Completing the square for HeH₈⁹⁺ as a centred hexagonal bipyramid

Nucleus 1 (charge 2) is at (0,0,0); nuclei 2–7 (charge 1) are at height z = 0, 1 from the z axis, at azimuths 0°, 60°, …, 300°; nucleus 8 (charge 1) is at (0,0,0.6); nucleus 9 (charge 1) is at (0,0,−0.6). They are held fixed. An electron in ℝ³, at distances r₁, …, r₉ from them, has H = −½Δ − 2/r₁ − 1/r₂ − … − 1/r₉ in atomic units. We bound its ground energy E from below by an inequality that holds point by point.

Bounds are rounded outwards (lower ones down, upper ones up). Gaps, and the percentages of them closed, come from the printed numbers.

For any real vector field F, ‖∇ψ + Fψ‖² ≥ 0 shows that E is at least the infimum of W = V + ½div F − ½|F|², V being H's potential. With unit vectors uᵢ pointing away from the nuclei, div uᵢ = 2/rᵢ. So F = 2u₁ + u₂ + u₃ + u₄ + u₅ + u₆ + u₇ + u₈ + u₉ cancels V exactly, but reaches |F| = 10 far away and proves only E ≥ −50.

The point group D₆h makes the sites within {2–7} and {8,9} equivalent. The distances are
site | to 1 | to 2–7 | to 8,9
1 | – | 1 (×6) | 0.6 (×2)
2 | 1 | 1 (×2), 1.73 (×2), 2 | 1.17 (×2)
8 | 0.6 | 1.17 (×6) | 1.2

Keep those cusps but let F = Σ fᵢuᵢ weaken with tᵢ = rᵢ/(rᵢ + 1). Then V + ½div F = Σ [(fᵢ − Zᵢ)/rᵢ + ½uᵢ·∇fᵢ], Zᵢ being the charges. Tuning the coefficients, and then searching among round ones nearby, gives
f₁ = 2 − 1.2t₁ + 0.7t₁² − 0.2t₁(t₂+t₃+t₄+t₅+t₆+t₇) + 2.5t₁(t₈+t₉),
f₂ = 1 − 2.6t₂ − 2.8t₂² − 1.6t₂t₁ + 0.7t₂(t₃+t₇) + 1.1t₂(t₄+t₆) + 0.9t₂t₅ − 0.3t₂(t₈+t₉),
f₈ = 1 − 1.1t₈ + 0.7t₈² + 2.2t₈t₁ + 3t₈t₉,
and the others by symmetry. Far away every t is 1, so Σ fᵢ = 5.3 + 6×(−2.1) + 2×5.8 = 4.3 and W = −9.245. At some nearer points, in floating point, with W from the two rounded columns before it:
point | all tᵢ | all fᵢ | V + ½div F | ½F² | W
midway 1–8 | 0.23 0.51 0.51 0.51 0.51 0.51 0.51 0.23 0.47 | 2.03 −0.18 −0.18 −0.18 −0.18 −0.18 −0.18 1.23 1.20 | −9.009 | 1.427 | −10.436
midway 1–2 | 0.33 0.33 0.46 0.57 0.60 0.57 0.46 0.44 0.44 | 2.21 0.37 −0.10 −0.61 −0.77 −0.61 −0.10 1.55 1.55 | −8.362 | 2.245 | −10.607
midway 2–3 | 0.46 0.33 0.33 0.57 0.64 0.64 0.57 0.51 0.51 | 2.50 0.32 0.32 −0.69 −1.13 −1.13 −0.69 1.93 1.93 | −7.314 | 3.376 | −10.690
midway 2–8 | 0.37 0.37 0.48 0.58 0.60 0.58 0.48 0.37 0.51 | 2.23 0.26 −0.16 −0.63 −0.79 −0.63 −0.16 1.55 1.59 | −7.842 | 3.076 | −10.918
midway 2–4 | 0.33 0.46 0.33 0.46 0.57 0.60 0.57 0.44 0.44 | 2.21 −0.10 0.37 −0.10 −0.61 −0.77 −0.61 1.55 1.55 | −8.362 | 2.245 | −10.607
At a nucleus W stays finite, but can depend on the direction of approach: −10.70 at 1, −9.65 ± 1.19 at 2 and −9.97 ± 0.96 at 8. The lowest value that a search finds is −11.035, at the distances 0.32, 0.79, 0.79, 1.0, 1.3, 1.3, 1.1, 0.51, 0.82 from the nuclei. Points prove nothing between them, so interval arithmetic covers space, up to symmetry, with about 60000 boxes, and proves W ≥ −11.04 in all of them and beyond. Hence E ≥ −11.04.

W is concave in the coefficients, so tuning them is a convex problem. The proved floors below come from unrounded coefficients, tuned with a penalty on their size and a margin far away to spare boxes; the last column is the optimum without those, on sample points and uncertified. If ten million boxes give no proof, the penalty is raised, and the table counts only the last try. Gaps are measured from the top of −10.7903 ≤ E ≤ −10.7870, which 20 Sturmian shells give in 2.3 s.
terms in fᵢ | coefficients | E ≥ | gap/(−E) | boxes | time | optimum
tᵢ | 3 | −13.1 | 21% | 2000 | 0.5 s | −13.0
up to tᵢ² | 6 | −12 | 11% | 200000 | 0.7 s | −11.9
up to tᵢ⁴ | 12 | −11.36 | 5.3% | 40000 | 0.4 s | −11.20
up to tᵢ², tᵢtⱼ | 16 | −10.97 | 1.7% | 300000 | 3.5 s | −10.84
up to tᵢ³, tᵢtⱼ | 19 | −10.9 | 1.0% | 2000000 | 16 s | −10.81
up to tᵢ⁴, tᵢtⱼ, tᵢ²tⱼ, tᵢtⱼ² | 42 | −10.822 | 0.32% | 9000000 | 78 s | −10.791

From the optimum −11.9, two more powers of tᵢ close 63% of the gap, and the products tᵢtⱼ instead close 95%. Leaving out one product and its symmetric partners lowers the optimum −10.84 to −10.93 for t₁t₂ (1 apart) and −10.86 for t₁t₈ (0.6 apart), but widens the fourth row's optimal gap by under a fifth for t₂t₃ (1 apart), t₂t₄ (1.73 apart), t₂t₅ (2 apart), t₂t₈ (1.17 apart) or t₈t₉ (1.2 apart).